The best order of 5 unequal ions in a linear harmonic trap

5 classical particles move on the x axis: 3 of kind A (charge q = 2, trap energy 0.5x²) and 2 of kind B (charge q = 3, trap energy 0.5x²). A pair at distance r adds qq′/r. Find the order in the ground state, and enclose its energy E₀.

Bounds, including the cost of other orders, are rounded outwards (lower ones down, upper ones up), and the closest rival's energy down and its slack up. Percentages come from the printed bounds.

Clusters first. Write each trap energy as kx²/2. The k total 5, so Lagrange's identity bounds the trap energy below by Σ_pairs kk′r²/10, and each pair can be minimized alone.
pair | number | energy | best r | minimum
AA | 3 | (1/10)r² + 4/r | 2.714 | 2.2104
AB | 6 | (1/10)r² + 6/r | 3.107 | 2.8965
BB | 1 | (1/10)r² + 9/r | 3.557 | 3.7954
So E₀ ≥ 27.80. The sum of a triple's three such pair energies has the minimum (certified as below) AAA 7.399 (×1), AAB 8.775 (×6), BAB 10.331 (×3). Each pair lies in 3 triples, and dividing the total by 3 gives E₀ ≥ 30.34. The 5 clusters of 4, divided by 3, give 32.22.

In a fixed order each pair energy is convex in x′ − x, so it lies above its tangent at trial positions, a constant force qq′/r². The particles then decouple. With G the net force on one from the others, minimizing kx²/2 − Gx gives E ≥ E_trial − Σ (kx − G)²/(2k) for that whole order. Take BAAAB at −3.1, −1.3, 0, 1.3, 3.1. For each later particle, a row gives the distance, the pair energy and the force on that particle.
B₁ | 1.8, 3.333, 1.852 | 3.1, 1.935, 0.624 | 4.4, 1.364, 0.31 | 6.2, 1.452, 0.234
A₂ | 1.3, 3.077, 2.367 | 2.6, 1.538, 0.592 | 4.4, 1.364, 0.31
A₃ | 1.3, 3.077, 2.367 | 3.1, 1.935, 0.624
A₄ | 1.8, 3.333, 1.852
particle | G | kx | slack
B₁ | −3.02 | −3.1 | 0.0032
A₂ | −1.417 | −1.3 | 0.0068
A₃ | 0 | 0 | 0
A₄ | 1.417 | 1.3 | 0.0068
B₅ | 3.02 | 3.1 | 0.0032
The rows' pair energies sum to 8.084 + 5.979 + 5.012 + 3.333, and the trap adds 11.300. The minimum for BAAAB is therefore in [33.688, 33.709].

trial for BAAAB | lower | upper | gap/E₀
equal spacing 1.5 from −3, matched to the equilibrium | 30.5 | 34.1 | 11%
equilibrium rounded to 0.1 | 33.688 | 33.709 | 0.062%
equilibrium rounded to 0.01 | 33.70611 | 33.70638 | 0.00080%
equilibrium rounded to 0.001 | 33.7062943 | 33.7063000 | 1.7×10⁻⁵%
Measured from the final upper bound, the cluster bounds leave 18%, 10% and 4.4%.

The closest rival, ABAAB, taken at −3.1, −1.5, 0.1, 1.4, 3.1, has the unbalanced forces 0.012, 0.361, −0.399, −0.198, 0.224, so it can't go below its energy less its slack, 34.958 − 0.190 = 34.768. Certifying all 6 orders (up to reflection) at their equilibria, in interval arithmetic, took under 0.01 s.
rank | order | spacings | E, at least
1 | BAAAB | 1.77, 1.31, 1.31, 1.77 | 33.7062993
2 | ABAAB | 1.61, 1.52, 1.31, 1.77 | 34.93
3 | AAABB | 1.45, 1.30, 1.52, 1.95 | 35.05
4 | AABAB | 1.44, 1.48, 1.50, 1.77 | 35.32
5 | ABABA | 1.60, 1.52, 1.52, 1.60 | 36.19
6 | AABBA | 1.44, 1.47, 1.71, 1.60 | 36.62
The first equilibrium's energy is at most 33.7062994. So 33.7062993 ≤ E₀ ≤ 33.7062994, and the ground state is BAAAB. Any inequivalent order costs at least 1.2 more, about 3.6% of E₀.